Delsarte–Yudin and Cohn–Woo three-point bounds for 13 particles on the sphere S⁸ with the Coulomb repulsion 1/r

N = 13 classical particles lie on the unit sphere in ℝ⁹, and r is the chord between two. The energy E sums 1/r over all 78 pairs, and E₀ is its minimum.

Bounds are rounded outwards (lower ones down, upper ones up). The percentages that pairs and triples leave or close come from the printed bounds, and shares of the slack are rounded so that they add up.

With t = x·y = 1 − r²/2, a pair has f(t) = 1/(2 − 2t)^(1/2). The zonal polynomials of S⁸ are P₁ = t, P₂ = (9t² − 1)/8, P₃ = (11t³ − 3t)/8, P₄ = (143t⁴ − 66t² + 3)/80, … By the addition theorem, each structure factor S_k = 1 + (2/13) Σ_pairs P_k(t) is a sum of squares. For h = Σ c_k P_k,
E = 84.5 c₀ − 6.5 h(1) + Σ_pairs (f − h) + 6.5 Σ_(k≥1) c_k S_k,
so E₀ ≥ 84.5 c₀ − 6.5 h(1) if h ≤ f and c₁, c₂, … ≥ 0.

Where should h touch f? The uniform moments are ⟨t^j⟩ = 0, 1/9, 0, … If S₁ to S_m vanished, a particle's 12 partners would have Σ t^j = 13⟨t^j⟩ − 1 = −1, 4/9, −1, … up to j = m. Rule m, the Gauss or Radau quadrature for these sums, puts w partners at each root t of a polynomial. As f's derivatives are nonnegative, its Hermite interpolant there is an h ≤ f. Each has c_k ≥ 0, and proves E₀ ≥ 6.5 Σ w f. The last column is the rule's own 1 + Σ w P_(m+1)(t), which no real configuration can make negative. All entries are calculated from the unrounded t and w.
m | polynomial | t (w) | f(t) | lower bound | S_(m+1)
1 | 12t + 1 | −1/12 (12) | 0.6794 | 52.990 | −0.41
2 | (t + 1)(99t + 5) | −1 (0.41), −0.051 (11.59) | 0.5000, 0.6899 | 53.300 | 0.80
At m = 3, 27t² + 72t + 5 has a root outside (−1, 1). Rule 2 has S₄ = 1.8, S₅ = 0.48, S₆ = 1.3, S₇ = 0.65, S₈ = 1.5, and nothing negative up to k = 14, so by duality those degrees add nothing.

For an explicit h of degree 2, round the nodes to −1, −0.1, −0.1 (doubled where h is tangent). Calculated unrounded and shown to 5 decimals, f's divided differences are
order 0: 0.5, 0.6742, 0.6742
order 1: 0.19356, 0.30645
order 2: 0.12544
h = 0.5 + 0.19356(t + 1) + 0.12544(t + 1)(t + 0.1)
= 0.7061 + 0.33154t + 0.12544t²
= 0.72004 + 0.33154 P₁ + 0.11151 P₂.
Here f − h = (t + 1)(t + 0.1)² f⁽³⁾(ξ)/6 ≥ 0, h(1) = 1.16309 and E₀ ≥ 53.28.

Could real particles follow rule 2? Call its shells A, B. The polynomials ℓ_a = Σ ℓ_ak P_k that are 1 on shell a and 0 on the others are −0.0532 − 1.0532 P₁, 1.0532 + 1.0532 P₁. Sums of their products would be uniform averages, so a pair in shell c, at t, would carry 13 Σ ℓ_ak ℓ_bk P_k(t)/n_k − ℓ_a(1)δ_bc − ℓ_b(1)δ_ac triangles with the other sides a and b, where n_k = 1, 9 counts harmonics. The table uses the unrounded t and ℓ.
ab on c | Gram determinant | count
AA on A | −4 | 0.647
AB on A | −1.104 | −1.232
BB on A | −0.01 | 12.818
AA on B | −1.104 | −0.044
AB on B | −0.01 | 0.459
BB on B | 0.992 | 10.126
The count is negative for AB on A and AA on B. The count is positive, although a negative determinant forbids the triangle, for AA on A, BB on A and AB on B.

For three distinct particles x, y, z let u = x·y, v = x·z, p = y·z − uv and q = (1 − u²)(1 − v²). The zonal polynomials of the azimuths about x become Q₀ = 1, Q₁ = p, Q₂ = (8p² − q)/7, Q₃ = (10p³ − 3pq)/7, Q₄ = (40p⁴ − 20p²q + q²)/21, Q₅ = (56p⁵ − 40p³q + 5pq²)/21, … Averaged over triples, M_k[i, j] = 11⟨u^i v^j Q_k⟩ + ⟨u^(i+j) (1 − u²)^k⟩ is positive semidefinite, by the same addition theorem, and the Gram determinant requires q ≥ p². A semidefinite program adds this up to total degree D, and interval arithmetic verifies its bound.
D | moments | nearest shells t (w) with w > 0.06, uncertified | lower bound | seconds
4 | 10 | −1 (0.4), −0.1 (4.6), −0.02 (7) | 53.3283 | 0.07
6 | 22 | −0.88 (0.6), −0.08 (6.2), −1×10⁻⁵ (5.3) | 53.3542 | 0.2
8 | 40 | −1 (0.2), −0.95 (0.2), −0.27 (2.1), −0.01 (9.5) | 53.3844 | 0.2
10 | 66 | −1 (0.3), −0.23 (3), 0 (8.7) | 53.3848 | 0.99
12 | 101 | −1 (0.3), −0.23 (3), 0 (8.7) | no gain | 0.7
14 | 146 | −1 (0.3), −0.23 (3), 0 (8.7) | no gain | 2.1

The best of 1000 numerical descents has, numerically, 2 kinds of site (9 + 4). Its pairs lie at t = −1/2 (×9), −1/3 (×6), 0 (×63), where f = 0.5774, 0.6124, 0.7071. Its verified energy gives 53.3848 ≤ E₀ ≤ 53.4182. Random positions average 58.182, so the correlation energy (the amount that the upper bound saves) is 4.764. Pairs alone leave 2.5% of the correlation energy. Triples close 23.9% of that at D = 4, 45.9% at D = 6, 71.4% at D = 8, 71.7% at D = 10, 71.7% at D = 12 and 71.7% at D = 14, leaving 0.70%.

At D = 6 the gain over pairs (uncertified) falls to 14% without M₁ and 23% without M₂. It stays above 95% without any one of q ≥ p², M₀ and M₃. At D = 10, S₁ to S₄ are 0, 0.032, 0.89, 1.6 in the relaxed optimum (where 0 means under 10⁻⁴) and 0, 0.0048, 1.1, 1.3 in the trial. On the trial, the certificate's slack comes from M₂ (67%), pairs off the contacts (30%) and smaller terms (3%). No pair's slack can exceed the gap, so interval bounds on it show that a ground state has every r ≥ 0.68.